Ground-state energy in the plane of matter with the image-screened repulsion 1/r − 1/√(r² + 1)

Identical classical particles lie in the plane at mean density 1, with the pair energy v(r) = 1/r − 1/√(r² + 1). Bound e₀, the infimum of the energy per particle e over all periodic configurations, with any cell and any number of particles in it.

Bounds are rounded outwards (lower ones down, upper ones up). Gaps come from the printed bounds.

The potential is a mixture of Gaussians, v = ∫ exp(−τr²) dμ with dμ = (1 − exp(−τ)) dτ/√(πτ). Each is positive and has a positive transform, so it contributes at least the larger of 0 and [(π/τ) − 1]/2. So split v at τ = π into the narrow part s and the wide part w, with ŵ(k) = ∫₀^π (π/τ) exp(−π²k²/τ) dμ. Poisson summation gives
e = b + ½ Σ n s(r) + ½ Σ m ŵ(k),
where n is the mean number of partners at distance r, m ≥ 0 is the Bragg intensity at |k| > 0 (1 for each reciprocal vector of a lattice), and transforms use exp(−2πik·x). Both sums are nonnegative, as in Onsager's argument, so e₀ ≥ b = [ŵ(0) − w(0)]/2 ≈ (4.293028 − 1.012189)/2, which rounds down to 1.640419.

Crystals, with both sums taken over all shells and their tails bounded:
crystal | first two r (n) | ½ Σ n s | first two k (m) | ½ Σ m ŵ | e, at most
triangular | 1.075 (6), 1.861 (6) | 0.019264 | 1.075 (6), 1.861 (6) | 0.018114 | 1.67780
square | 1 (4), 1.414 (4) | 0.024362 | 1 (4), 1.414 (4) | 0.022743 | 1.68753
honeycomb | 0.877 (3), 1.52 (6) | 0.046941 | 0.76 (1.5), 1.316 (6) | 0.051561 | 1.73893
kagome | 0.931 (4), 1.612 (4) | 0.04143 | 0.62 (0.67), 1.075 (0.67) | 0.06097 | 1.74282
Carried to more digits, the first has e ≤ 1.67779821958.

The sums can't both be small. For any radial Schwartz function g, Σ n g(r) − Σ m ĝ(k) = ĝ(0) − g(0), so g ≤ s and ĝ ≥ −ŵ give Cohn and Kumar's bound e₀ ≥ b + [ĝ(0) − g(0)]/2. One shell, the same in r and k, satisfies this identity for every cubic in x = πr² times e⁻ˣ if 2x² − 9x + 6 = 0 and n = m = eˣ/(2x − 1). The larger root is x = 3.686, so r = 1.0832 and n = 6.260. A cubic can thus gain at most (6.260/2)(0.005966 + 0.005614), which rounds up to 0.0363. With x = πr² and y = πk², the transform takes x, x², x³ times e⁻ˣ to 1 − y, 2 − 4y + y², 6 − 18y + 9y² − y³ times e⁻ʸ. So
g = (−0.02532 + 0.03695x + 0.05439x² − 0.01222x³) e⁻ˣ has
ĝ = (0.04709 − 0.03455y − 0.05559y² + 0.01222y³) e⁻ʸ.
Interval arithmetic proves both inequalities for this pair, which gains 0.036205: e₀ ≥ 1.6766.

Optimized polynomials, verified in the same way. Gaps are relative to the correlation energy, 1.464, by which the upper bound undercuts the 3.142 of uncorrelated particles. The shells (uncertified) are the first with a weight over 0.001 in the relaxed optimum, the cheapest n, m ≥ 0 that obey Poisson's formula to that degree. No configuration need have them.
degree | r (n) | k (m) | lower bound | gap | seconds
3 | 1.083 (6.26) | 1.083 (6.26) | 1.67666 | 0.078% | 0.08
7 | 1.075 (6.03), 1.92 (9.31) | 1.075 (6.03), 1.92 (9.31) | 1.677686 | 0.0077% | 0.1
11 | 1.075 (6.01), 1.884 (7.32) | 1.075 (6.01), 1.884 (7.32) | 1.6777643 | 0.0023% | 0.2
19 | 1.075 (6), 1.861 (6) | 1.075 (6), 1.861 (6) | 1.677798148 | 4.9×10⁻⁶% | 0.3
31 | 1.075 (6), 1.861 (6) | 1.075 (6), 1.861 (6) | 1.67779821941 | 1.2×10⁻⁸% | 0.5
So 1.67779821941 ≤ e₀ ≤ 1.67779821958.

With the g of degree 31, Σ n (s − g) is at most twice the gap of 1.7×10⁻¹⁰ in any configuration at least as good as the best crystal here. For r ≤ 0.85, s − g ≥ 0.017, so a particle averages at most 2.0×10⁻⁸ partners there, where an ideal gas has 2.3. For r ≤ 0.95, s − g ≥ 0.0034, so a particle averages at most 1.0×10⁻⁷ partners there, where an ideal gas has 2.8. For 1.25 ≤ r ≤ 1.55, s − g ≥ 0.00062, so a particle averages at most 5.5×10⁻⁷ partners there, where an ideal gas has 2.6.